Bosons with three-body repulsion on the breathing kagome lattice at filling 1

Each site of the infinite breathing kagome lattice (up and down triangles share corners) holds any number of bosons, n = b†b. A site has 2 up bonds and 2 down bonds.
H = −Σ_up K_ij − 2 Σ_down K_ij + Σ u_i, with K_ij = b_i†b_j + h.c. and u = −6n(n − 1) + (40/3)n(n − 1)(n − 2).
Bound e, the lowest energy per site at mean density ⟨n⟩ = 1.

Bounds and percentage ranges are rounded outwards (lower ends down, upper ends up), and the tail's coefficients down. Gaps and other percentages come from the printed numbers.

Anderson's bound writes H as a sum of overlapping cluster Hamiltonians h, each at least its lowest level. A chemical potential handles the density: replacing u by v = u + 6.2n shifts e by 6.2. Each h conserves N = Σ n, so small N can be diagonalized (levels at or near the minimum are rounded down, to certified floors). For the tail of large N, h is bounded by a sum of one-site floors, since ±K_ij ≤ n_i + n_j.
An up bond has h = −K₁₂ + (1/6)(v₁ + v₂). On |1, 1⟩, |2, 0⟩ (symmetrized) it is [31/15, −2; −2, 1/15]. For N = 0…4 the lowest levels are 0, 0.033, −1.1695, −1.159, −0.848. For whole n the floor is (20/9)n³ − (23/3)n² + (493/90)n ≥ 9n − 299/15 on each end, so h ≥ 9N − 598/15, which is at least 5.1333 from N = 5 on.
A down bond has 2 times the h of an up bond.
So e ≥ −6.2 − 1.1695 − 2.339 ≥ −9.709.

For the star of bonds around a site, let h be 0.52u + 4.11n at the centre, plus the mean of 0.16u + 1.32n − K over its 2 up neighbours, plus the mean of 0.32u + 2.73n − 2K over its 2 down neighbours. For N = 0…7 the lowest levels are 0, 0.371, −0.172, −0.249, −0.432, −0.431, −0.423, −0.237, and none is below 0.015 from there to N = 11. For whole n the floor is (104/15)n³ − 23.92n² + 18.096n ≥ 5n − 14.022 on the centre, (16/15)n³ − 3.68n² + (208/75)n ≥ 5n − 11 on each of 2 tips and (32/15)n³ − 7.36n² + (671/120)n ≥ 5n − 11.19 on each of 2 tips, so h ≥ 5N − 58.402, which is at least 1.598 from N = 12 on. The stars add up to H with u replaced by u + 8.16n, so e ≥ −8.16 − 0.432 ≥ −8.592.

Trial states bound e from above. The best Gutzwiller product of one-site states that was found has probabilities P(0), P(1), … ≈ 0.341, 0.324, 0.330, 0.005, <0.001, … with |⟨b⟩| = 0.87. From its unrounded amplitudes, on-site energy −3.729 and hopping −4.5119 give e ≤ −8.240. Products of clusters of 2 sites, holding 1/6 of the up bonds and 1/3 of the down bonds, give −8.276. Those of 3 sites, holding all the down bonds, give −8.364.

In the table, a cluster's bonds first have equal weights within a class, each with its share of its ends. Then each u, n and bond gets its own weight. The chemical potential is optimized for every entry. Sectors up to the listed N are certified one by one, on symmetric states, which hold the lowest level by Perron–Frobenius. A double star is a bond and every bond that touches it. A star's rim is the bonds among its tips. 'With all neighbours' adds every adjacent site, and all bonds among them. Gaps from the reweighted bounds to −8.364 are relative to T = 4.61, the size of the hopping energy in the cluster product.
clusters | sites | N ≤ | states in the largest sector | e ≥ (equal) | e ≥ (reweighted) | gap | seconds
bonds | 2, 2 | 24 | 13 | −9.709 | −9.709 | 29% | 0.2
triangles | 3, 3 | 8 | 10 | −8.764 | −8.764 | 8.7% | 0.09
stars | 5 | 13 | 756 | −8.594 | −8.588 | 4.9% | 0.7
stars with their rims | 5 | 13 | 756 | −8.605 | −8.571 | 4.5% | 0.8
double stars | 7, 7 | 17 | 16597 | −8.546 | −8.526 | 3.5% | 27
bonds with all neighbours | 7, 7 | 17 | 16597 | −8.568 | −8.526 | 3.5% | 24

Once averaged over the lattice's symmetries, a state has the same ⟨n⟩, ⟨u⟩ and ⟨K⟩ throughout each class, and reweighting exploits that. The optimum of the equally weighted bonds with all neighbours has these uncertified averages:
part | averages | its best share of the class's u or K
α: 2 sites of degree 4 | ⟨n⟩ = 0.98, ⟨u⟩ = −3.60 | 0.21
β: 1 site of degree 2 | ⟨n⟩ = 0.94, ⟨u⟩ = −3.36 | 0.02
γ: 4 sites of degree 2 | ⟨n⟩ = 1.03, ⟨u⟩ = −3.86 | 0.15
1 up bond α–α | ⟨K⟩ = 1.45 | 0.23
2 up bonds α–β | ⟨K⟩ = 1.54 | 0.13
4 down bonds α–γ | ⟨K⟩ = 1.63 | 0.34
2 down bonds γ–γ | ⟨K⟩ = 1.72 | 0.05
δ: 2 sites of degree 4 | ⟨n⟩ = 0.98, ⟨u⟩ = −3.62 | 0.39
ε: 4 sites of degree 2 | ⟨n⟩ = 1.00, ⟨u⟩ = −3.72 | 0.11
ζ: 1 site of degree 2 | ⟨n⟩ = 1.02, ⟨u⟩ = −3.84 | 0.12
1 down bond δ–δ | ⟨K⟩ = 1.57 | 0.26
4 up bonds δ–ε | ⟨K⟩ = 1.55 | 0.64
2 down bonds δ–ζ | ⟨K⟩ = 1.63 | 0.35
2 up bonds ε–ε | ⟨K⟩ = 1.71 | <0.01
After reweighting, ⟨u⟩ = −3.71 on sites, ⟨K⟩ = 1.56 to 1.59 on up bonds and ⟨K⟩ = 1.62 on down bonds. Leaving the weights of n, of u or of the bonds unoptimized gives −8.552, −8.547 or −8.567. With all weights free, also making equivalent sites agree on every P(n) up to n = 4 gives −8.525. Thus −8.525 ≤ e ≤ −8.364, and the Gutzwiller bound is too high by 2.6% to 6.2% of T.

With the hopping scaled by s, using reweighted stars with their rims:
s | e ≥ | Gutzwiller e ≤ | its largest |⟨b⟩|
1/4 | −6.110 | −5.999 | 0
1/2 | −6.566 | −6.289 | 0.68
3/4 | −7.447 | −7.167 | 0.82
5/4 | −9.832 | −9.405 | 0.89
3/2 | −11.140 | −10.624 | 0.91
2 | −13.837 | −13.165 | 0.93
As e is concave in s, the true hopping energy at s = 1 is at least (−13.837 + 8.364)/1 = −5.473 and at most (−8.364 + 7.447)/0.25 = −3.668.